Ground-state phase diagram of the hard-core lattice gas on the body-centred tetragonal lattice

The infinite body-centred tetragonal lattice consists of the integer points (x, y, z) with all three coordinates even or all odd, with metric R² = x² + y² + 3z². Each site has an occupation n = 0 or 1, and H = Σ V nᵢnⱼ − Σ μ nᵢ, counting each pair once, with couplings labelled by symmetry class. No two particles may form a pair of class 1, 2 or 3.

class | R² | example | pairs per site
1 | 4 | (0,0,0) to (2,0,0) | 2
2 | 5 | (0,0,0) to (1,1,1) | 4
3 | 8 | (0,0,0) to (2,2,0) | 2
4 | 12 | (0,0,0) to (0,0,2) | 1
5 | 13 | (0,0,0) to (3,1,1) | 8

Bound the ground-state energy per site, E₀, for all real V₄, V₅ and μ.

With spatial averages θ = ⟨n⟩ and P = ⟨nᵢnⱼ⟩, the energy per site is E = −μθ + V₄P₄ + 8V₅P₅. An inequality that holds in every state of a small cluster can be averaged over all the cluster's symmetry images. That makes it a linear constraint on these moments in any configuration, periodic or not. Below, a, b, c, … are the values on a cluster's sites, in order, and brackets give the classes of their pairs.

On the pair a (0,0,0), b (0,0,2) [in class 4], L₁ = ⟨b(1−a)⟩ = θ − P₄ ≥ 0.
On the octahedron a (1,1,−1), b (0,0,0), c (2,0,0), d (0,2,0), e (2,2,0), f (1,1,1) [ab, ac, ad, ae, bc, bd, be, bf, cd, ce, cf, de, df, ef excluded; af in class 4], the integer N = a+b+c+d+e+f has ⟨N⟩ = 6θ and ⟨N²⟩ = 6θ + 2P₄, so (N−1)(N−2) ≥ 0 gives L₂ = 1 − 6θ + P₄ ≥ 0.
On a (0,0,0), b (2,0,0), c (0,2,0), d (2,2,0), e (1,−1,1), f (−1,1,1), g (1,1,1) [ab, ac, ad, ae, af, ag, bc, bd, be, bg, cd, cf, cg, dg, ef, eg, fg excluded; bf, ce, de, df in 5], N = a+b+c+d+e+f+g has ⟨N⟩ = 7θ and ⟨N²⟩ = 7θ + 8P₅, so (N−1)(N−2) ≥ 0 gives L₃ = 1 − 7θ + 4P₅ ≥ 0.
On a (0,0,0), b (2,0,0), c (−1,−1,1), d (3,−1,1), e (−1,1,1), f (3,1,1), g (1,3,1), k (0,0,2), l (2,0,2), add these lines, whose means follow the arrows:
  a + b + e + f + k + l → 6θ
  ak + bl → 2P₄
  −(ad + ag + bc + bg + cl + dk + gk + gl) − 2(af + be + el + fk) → −16P₅
  cg + dg − (cf + de) → 0, in a further class 7, with R² = 20
Over 47 allowed states the least sum is 0, so L₄ = 3θ + P₄ − 8P₅ ≥ 0.
On a (0,−2,0), b (2,−2,0), c (0,0,0), d (2,0,0), e (0,2,0), f (2,2,0), g (−1,−1,1), k (1,−1,1), l (3,−1,1), m (−1,1,1), o (1,1,1), p (3,1,1), add:
  −(a + b + e + f + g + l + m + p) − 2(c + d + k + o) → −16θ
  al + am + ao + bg + bo + bp + cl + cp + dg + dm + eg + ek + ep + fk + fl + fm → 16P₅
Over 59 allowed states the least sum is −2, so L₅ = 1 − 8θ + 8P₅ ≥ 0.

These, with the obvious P₄ ≥ 0 and P₅ ≥ 0, enclose a polytope with 7 vertices. As E is linear, its least value at a vertex bounds E₀ from below.

vertex | k with Lₖ = 0 | θ | P₄ | P₅ | E
I | 1, 4 | 0 | 0 | 0 | 0
II | 1, 2, 3, 4 | 1/5 | 1/5 | 1/10 | (V₄ + 4V₅ − μ)/5
III | 1, 3, 5 | 1/6 | 1/6 | 1/24 | (V₄ + 2V₅ − μ)/6
IV | 2, 4 | 1/6 | 0 | 1/16 | (3V₅ − μ)/6
V | 2, 3, 5 | 1/6 | 0 | 1/24 | (2V₅ − μ)/6
VI | 1, 5 | 1/8 | 1/8 | 0 | (V₄ − μ)/8
VII | 5 | 1/8 | 0 | 0 | −μ/8

Periodic structures realize these:
I: the empty lattice.
II: particles only where 2x + y ≡ 0 mod 5 (5-site cell, space group I4/m).
III: particles only where 3x − y ≡ 0 mod 12 (6-site cell, space group C2/m).
IV: particles only where x − 4y + z ≡ 0 mod 12 (6-site cell, space group P-1).
V: particles only where 3x + 2y + 3z ≡ 0 mod 12 (6-site cell, space group C2/m).
VI: particles only at (0,0,0), with periods (0,0,2), (4,0,0), (0,4,0) (8-site cell, space group P4/mmm).
VII: particles only at (0,0,0), with periods (4,0,0), (0,4,0), (2,2,2) (8-site cell, space group I4/mmm).

As all 7 are realized, the bound is always exact. A realized vertex is a ground state wherever no adjacent vertex (in brackets) is lower:
I: V₄ + 4V₅ ≥ μ (II), 3V₅ ≥ μ (IV), V₄ ≥ μ (VI), μ ≤ 0 (VII).
II: μ ≥ V₄ + 4V₅ (I), μ ≥ V₄ + 14V₅ (III), μ ≥ 6V₄ + 9V₅ (IV), μ ≥ 6V₄ + 14V₅ (V).
III: V₄ + 14V₅ ≥ μ (II), V₄ ≤ 0 (V), μ ≥ V₄ + 8V₅ (VI).
IV: μ ≥ 3V₅ (I), 6V₄ + 9V₅ ≥ μ (II), V₅ ≤ 0 (V).
V: 6V₄ + 14V₅ ≥ μ (II), V₄ ≥ 0 (III), V₅ ≥ 0 (IV), μ ≥ 8V₅ (VII).
VI: μ ≥ V₄ (I), V₄ + 8V₅ ≥ μ (III), V₄ ≤ 0 (VII).
VII: μ ≥ 0 (I), 8V₅ ≥ μ (V), V₄ ≥ 0 (VI).

The last table starts from the box in which each moment has its own range, and admits the Lₖ by cluster size. It counts the region's vertices and those that a structure realizes. The searches whose results were kept took 0.1 s, with candidate clusters and inequalities already listed.

inequalities | vertices | realized | relative volume
none | 8 | 1 | 1670
up to 2 sites | 6 | 1 | 833
up to 6 sites | 6 | 1 | 27.8
up to 7 sites | 8 | 3 | 27.3
up to 9 sites | 6 | 4 | 1.09
up to 12 sites | 7 | 7 | 1.00